How many s, p, d and f electrons does W³⁹⁺ have?

W³⁹⁺ (bromine-like tungsten) has 35 electrons and a fixed nucleus, with H = Σᵢ(−½∇ᵢ² − 74/rᵢ) + W (continuum, nonrelativistic, atomic units), where W sums 1/rᵢⱼ over 595 pairs. Let n count the electrons with orbital angular momentum l. Bound ⟨n⟩ in an exact ground state, of energy E.

Bounds are rounded outwards (lower ones down, upper ones up). The gap and percentages come from the printed numbers.

The Hartree–Fock determinant [Ar] 3d¹⁰ 4s² 4p⁵ ²P° gives E ≤ −14353. So for any number t, a lower bound L on H + tn gives, in the ground state, t⟨n⟩ ≥ L − E ≥ L + 14353. Smearing the 35 electrons to Gaussians of width s lowers their repulsion, and their difference from a screening charge (charges q shaped like exp(−r²/a²)) has a positive Coulomb energy. Dropping that square gives Onsager's inequality W ≥ Σᵢu(rᵢ) − D, with u(r) = maxₛ[Σq erf(r/√(a² + s²))/r − 1/(√(2π)s)] and D = ΣΣqq′/√(π(a² + a′²)). That leaves independent electrons, whose lowest levels we add up. At t = 0, (q, a) = (1.7, 0.02), (5.8, 0.055), (17.2, 0.15), (10.2, 0.35) gives D ≤ 3083.89 (the unrounded sum of self-energies near 57.6, 244, 787, 119 and cross terms near 190, 218, 55.8, 705, 188, 520). At a few radii, with one term for each Gaussian and the smeared electron's self-energy last, adding the terms as rounded:

r | best s | u(r) | screened charge 74 − ru
0.01 | 0.014 | 74 + 114 + 129 + 33 − 28 = 322 | 70.8
0.02 | 0.016 | 62 + 110 + 128 + 33 − 25 = 308 | 67.8
0.05 | 0.025 | 33.1 + 87.9 + 123.2 + 32.6 − 16.0 = 260.8 | 61.0
0.1 | 0.040 | 17.0 + 55.8 + 109.7 + 31.8 − 10.0 = 204.3 | 53.6
0.2 | 0.069 | 8.5 + 29.0 + 78.5 + 29.2 − 5.8 = 139.4 | 46.1
0.5 | 0.19 | 3.40 + 11.60 + 34.28 + 18.85 − 2.10 = 66.03 | 41.0
1 | 0.43 | 1.70 + 5.79 + 17.17 + 10.09 − 0.93 = 33.82 | 40.2

Lower bounds on the filled levels of −½∇² − 74/r + u are 1s² −2431.94, 2s² −459.29, 2p⁶ −444.51, 3s² −154.56, 3p⁶ −147.70, 3d¹⁰ −134.84, 4s² −73.23, 4p⁵ −70.19, so E ≥ −11490.65 − 3083.89 ≥ −14575. That gap, 222 or 1.5% of the upper bound's size, gets divided by t, so t can't be small, while a large t distorts the atom.

The term tn shifts every level of one l by t, so t > 0 bounds the count from below and t < 0 from above. Each time the screening is refitted and the levels are refilled. An l that the determinant leaves empty is only lowered. The table has the best t of a round series, and, if that gives information, a smaller and a larger one.

l | t | L | count
s | 150 | −13782 | ≥ 3.8
s | 300 | −13182 | ≥ 3.9
s | 700 | −12178 | ≥ 3.1
s | −50 | −15032 | ≤ 13.6
s | −100 | −15679 | ≤ 13.3
s | −200 | −17512 | ≤ 15.8
p | 50 | −13948 | ≥ 8.1
p | 100 | −13429 | ≥ 9.2
p | 200 | −12829 | ≥ 7.6
p | −50 | −15490 | ≤ 22.8
p | −100 | −16447 | ≤ 21.0
p | −200 | −19275 | ≤ 24.7
d | 30 | −14275 | ≥ 2.6
d | 70 | −13880 | ≥ 6.7
d | 150 | −13762 | ≥ 3.9
d | −50 | −15381 | ≤ 20.6
d | −100 | −16279 | ≤ 19.3
d | −200 | −18684 | ≤ 21.7
f | −30 | −14694 | ≤ 11.4
f | −70 | −14974 | ≤ 8.9
f | −150 | −16281 | ≤ 12.9

With the s levels lowered by 100, (q, a) = (2, 0.021), (6.8, 0.063), (19.5, 0.17), (6.4, 0.72) gives D ≤ 2875.47 and, per electron, the lower bounds 1s² −2540.17, 2s² −566.43, 2p⁶ −451.89, 3s² −260.55, 4s² −177.37, 3p⁶ −153.78, 5s² −144.87, 3d¹⁰ −141.10, 6s² −129.20, 7s −120.55, so H + tn ≥ −12802.75 − 2875.47 ≥ −15679. Compared with t = 0, the filling has 2 more in 5s, 2 more in 6s and 1 more in 7s, with 5 fewer in 4p. Hence the s count is ≤ (−15679 + 14353)/(−100) ≤ 13.3.

With the d levels raised by 70, (q, a) = (1.7, 0.02), (5.9, 0.055), (16.2, 0.15), (11.1, 0.35) gives D ≤ 3024.54 and, per electron, the lower bounds 1s² −2434.59, 2s² −461.89, 2p⁶ −447.17, 3s² −155.99, 3p⁶ −149.21, 4s² −73.70, 4p⁶ −70.69, 3d⁹ −66.64, so H + tn ≥ −10854.52 − 3024.54 ≥ −13880. Compared with t = 0, the filling has 1 more in 4p, with 1 fewer in 3d. Hence the d count is ≥ (−13880 + 14353)/70 ≥ 6.7.

With the f levels lowered by 70, (q, a) = (1.7, 0.02), (5.6, 0.056), (16.3, 0.15), (11.3, 0.3) gives D ≤ 3113.77 and, per electron, the lower bounds 1s² −2434.37, 2s² −458.93, 2p⁶ −444.62, 3s² −153.00, 3p⁶ −146.18, 3d¹⁰ −133.28, 4f⁷ −127.07, so H + tn ≥ −11859.69 − 3113.77 ≥ −14974. Compared with t = 0, the filling has 7 more in 4f, with 2 fewer in 4s and 5 fewer in 4p. Hence the f count is ≤ (−14974 + 14353)/(−70) ≤ 8.9.

Taking the best rows, and that each count lies between 0 and 35:

l | determinant | certified
s | 2 + 2 + 2 + 2 | 3.9 to 13.3
p | 6 + 6 + 5 | 9.2 to 21.0
d | 10 | 6.7 to 19.3
f | 0 | 0.0 to 8.9

The lower bounds account for 19.8 of the 35 electrons, or 57%. The table shows a positive mean count for s, p and d, and leaves that open for f.